Bounds on the spin states of a ligand-centred triangle of ions of spin 1/2, 1 and 1

The cluster has seven orbitals and nine electrons, with model parameters in eV:
- ion A: orbital d₁ at ε = −6; U = 8
- ions B and C: orbitals d₁ and d₂ at ε = −12; U = 8, J = 1
- ligand L: orbitals x and y at ε = 0; no interaction
Each atom has Σ εᵢnᵢ + U Σ nᵢ↑nᵢ↓, plus Kanamori's (U − 5J/2)nᵢnⱼ − 2J Sᵢ·Sⱼ + J(c†ᵢ↑c†ᵢ↓cⱼ↓cⱼ↑ + h.c.) for each pair of its orbitals. The hopping −t Σσ (c†ᵢσ cⱼσ + h.c.) has t = 1.2 for A(d₁)–L(x); t = −0.6 for B(d₁)–L(x) and C(d₁)–L(x); t = 1.04 for B(d₁)–L(y); t = −1.04 for C(d₁)–L(y).

E(S) is this finite model's lowest energy with total spin S, measured from −44 eV, the rounded minimum without hopping. Which spin is lowest, and how much of the Hilbert space does a proof need?

Bounds are rounded outwards (lower ones down, upper ones up, after a tiny safety margin that can shift even round values). Unless stated otherwise, differences and percentages come from the printed numbers.

Write n(s) for an atom with n electrons and spin s. The atomic multiplets used below are
- A: 0(0) at 0; 1(1/2) at −6; 2(0) at −4
- B and C: 1(1/2) at −12; 2(1) at −19; 2(0) at −17; 3(1/2) at −17
- L: 0 for any filling

Sort the states of spin S into classes by the multiplet on each atom, merging classes that differ by a symmetry of the bond pattern. If a state's parts have lengths xₖ, then ⟨H⟩ ≥ Σ fₖxₖ² − 2Σ τₖₗxₖxₗ, where fₖ is class k's atomic energy and τₖₗ, for l < k, is the norm of the hopping between two classes. So this comparison matrix's lowest eigenvalue bounds E(S) from below. H also conserves the parity of the electron count in each of {A(d₁), B(d₁), C(d₁), L(x), L(y)}, B(d₂) and C(d₂), so each parity sector can have its own matrix, and E(S) is at least the least of their bounds. Numerically a lowest state lies in (odd, odd, odd) for S = 1/2, 3/2 and 5/2. There the matrix has 22 classes for S = 1/2, 17 classes for S = 3/2 and five classes for S = 5/2, of which the table lists the main ones.

class | A B C L | f | τ to earlier rows, S = 1/2 | τ to earlier rows, S = 3/2 | τ to earlier rows, S = 5/2 | x² at the bound, S = 1/2 | true weight
1 | 1(1/2) 2(1) 2(1) 4(0) | 0 | – | – | – | 0.201 | 0.506
2 | 1(1/2) 2(1) 2(0) 4(0) | 2 | – | – | no such state | 0.048 | <10⁻⁵
3 | 1(1/2) 3(1/2) 2(1) 3(1/2) | 2 | 1.70 to 1, 1.20 to 2 | 1.70 to 1, 1.20 to 2 | 1.70 to 1 | 0.318 | 0.253
4 | 2(0) 2(1) 2(1) 3(1/2) | 2 | 1.20 to 1 | 1.20 to 1 | 1.20 to 1 | 0.080 | 0.125
5 | 1(1/2) 3(1/2) 2(0) 3(1/2) | 4 | 1.20 to 2 | 1.20 to 2 | no such state | 0.033 | 0.0009
6 | 1(1/2) 3(1/2) 3(1/2) 2(0) | 4 | 1.80 to 3, 1.04 to 5 | 1.80 to 3, 1.04 to 5 | no such state | 0.046 | 0.019
7 | 1(1/2) 3(1/2) 3(1/2) 2(1) | 4 | 1.47 to 3, 1.47 to 5 | 1.70 to 3, 1.20 to 5 | 1.70 to 3 | 0.044 | 0.014
8 | 2(0) 2(1) 2(0) 3(1/2) | 4 | 1.20 to 2 | 1.20 to 2 | no such state | 0.022 | 0.0008
9 | 2(0) 3(1/2) 2(1) 2(0) | 4 | 1.70 to 3, 1.62 to 4, 0.849 to 8 | 1.70 to 3, 1.79 to 4, 0.849 to 8 | no such state | 0.074 | 0.039
10 | 2(0) 3(1/2) 2(1) 2(1) | 4 | 1.20 to 3, 1.33 to 4, 1.04 to 8 | 1.20 to 3, 1.40 to 4, 1.04 to 8 | 1.20 to 3, 1.47 to 4 | 0.055 | 0.027
11 | 2(0) 3(1/2) 2(0) 2(0) | 6 | 1.70 to 5, 1.47 to 8 | no such state | no such state | 0.010 | 0.0005
12 | 2(0) 3(1/2) 3(1/2) 1(1/2) | 6 | 1.20 to 6, 1.47 to 7, 1.39 to 9, 1.73 to 10, 1.39 to 11 | 1.20 to 6, 1.47 to 7, 1.59 to 9, 1.47 to 10 | no such state | 0.031 | 0.009
13 | 0(0) 3(1/2) 2(1) 4(0) | 8 | 1.70 to 3 | 1.70 to 3 | no such state | 0.009 | 0.002
14 | 1(1/2) 3(1/2) 1(1/2) 4(0) | 9 | 1.47 to 3, 0.849 to 5 | 1.47 to 3, 0.849 to 5 | no such state | 0.008 | 0.001
the rest | … | … | … | … | … | 0.021 | 0.003

With their entries unrounded, the whole matrices' lowest eigenvalues are at least −2.890, −2.874 and −1.616. Next, keep all states below a cut in f. Alone they give an upper bound. Keeping their coupling to the rest, whose own block is replaced by floors from its comparison matrix, gives a lower bound. For S = 1/2 the cuts keep 2, 34, 136, 275 and 413 of 490 states. The last row is a verified diagonalization, and the others took 1.4 s in all.

method | E(1/2) | E(3/2) | E(5/2)
classes by charge alone | ≥ −3.103 | ≥ −2.728 | ≥ −1.650
classes by multiplet | ≥ −3.483 | ≥ −3.317 | ≥ −1.650
classes by multiplet and parity | ≥ −2.890 | ≥ −2.874 | ≥ −1.616
cut at 1 eV | [−2.890, 0.001] | [−2.874, 0.001] | [−1.616, 0.001]
cut at 3 eV | [−2.890, −1.307] | [−2.410, −1.307] | [−1.557, −1.307]
cut at 6 eV | [−1.954, −1.662] | [−1.752, −1.647] | [−1.557, −1.556]
cut at 10 eV | [−1.772, −1.757] | [−1.749, −1.734] | [−1.557, −1.556]
cut at 16 eV | [−1.772, −1.771] | [−1.749, −1.748] | [−1.557, −1.556]
all states | [−1.7713, −1.7712] | [−1.7483, −1.7482] | [−1.5562, −1.5561]

For S = 1/2 the multiplet bound in the sector shown misses the last row's upper end by 1.1188 eV, or 63% of |E(1/2)|, which measures the gain from hopping. Making the true state's couplings between classes all negative accounts for <0.1% of the unrounded slack; that part is interference around loops of classes. Finer classes needn't help: for S = 1/2 and 3/2, splitting the charge classes by multiplet lowers the bound. The ground state is a doublet, and the quartet is 22.9 to 23.1 meV higher. Given its upper bound, the rows down to the cut at 6 eV already exclude the other spins shown.

With every hopping scaled, the bound by multiplet and parity and a numerical eigenvector give these brackets.

factor | E(1/2) | E(3/2) | E(5/2) | width/|E(1/2)|
0.25 | [−0.143, −0.132] | [−0.145, −0.132] | [−0.13168, −0.13082] | 8.3%
0.5 | [−0.654, −0.505] | [−0.668, −0.501] | [−0.4917, −0.4822] | 30%
1.5 | [−5.993, −3.453] | [−5.638, −3.421] | [−2.975, −2.842] | 74%
2 | [−9.643, −5.607] | [−8.548, −5.322] | [−4.421, −4.211] | 72%